Onsager's bound for 9 ions in an anisotropic harmonic trap

9 classical point ions move in three dimensions: 6 of kind A (charge q = 1) and 3 of kind B (charge q = 6). A pair at distance r has the energy qq′/r, and the trap gives each particle q(x² + 16y² + 16z²)/2. Enclose the lowest energy E₀.

Bounds are rounded outwards (lower ones down, upper ones up), and the balanced spring constants down. Gaps come from the printed bounds.

Onsager's idea is to smear each charge over a ball of radius a. By Newton's theorem that can only lower the repulsions, and it adds the self-energy 3q²/(5a). The result is a charged fluid, whose energy is convex in its density, so it can't lie below the fluid's equilibrium.

The fluid. A uniform ellipsoid with charge Q = 24 cancels the trap if its semi-axes have the product 3Q/33 = 24/11 and its depolarizing factors are 1/33, 16/33 and 16/33. The semi-axes X, Y, Z = 5.0408, 0.6579, 0.6579 balance spring constants of 0.9999, 15.9999, 15.9999, just below the true ones, which keeps the bound valid. Its energy is 0.9Q² R_F(X², Y², Z²) = 518.4 × 0.5452784 ≈ 282.6723, with Carlson's elliptic integral.

Smearing also raises a particle's trap energy by (33/10)qa². The two costs are least at a³ = (1/11)q, when the ball has the fluid's density, and then total 0.9q²/a. The table uses the unrounded a.
kind | a | cost each | cost in all
A | 0.4496 | 2.001582 | 12.0095
B | 0.8171 | 39.65447 | 118.9634
Subtracting 130.9729 gives E₀ ≥ 151.69.

The best of 300 numerical descents gives 151.69 ≤ E₀ ≤ 156.23. Smearing adds 2.646 to each of its second moments Σqx², which the table compares with the fluid's.
axis | fluid's edge | farthest particle | fluid's moment | crystal's | smeared crystal's
x | 5.04 | 4.10 | 122.0 | 104.1 | 106.7
y | 0.66 | 0.00 | 2.078 | 0 | 2.646
z | 0.66 | 0.00 | 2.078 | 0 | 2.646

Overlapping balls account for 1.8% of the gap (uncertified, from unrounded values): 4 AA pairs within 0.90, the closest at 0.62 (1.7%) and 2 AB pairs within 1.27, the closest at 1.13 (0.1%). The rest is the smeared crystal's energy above the fluid's. Relative to the correlation energy, 126.4, by which the crystal undercuts the 282.6723 of the fluid, the gap is 3.6%. Other shapes, each at its best size, do no better:
smearing | lower bound | gap
hollow spheres | 145.1 | 8.8%
Gaussian clouds | 147.25 | 7.1%
balls of one radius, 0.756 | 146.93 | 7.4%

By the virial theorem the trap holds a third of E₀, so in any ground state its energy is between 50.56 and 52.08.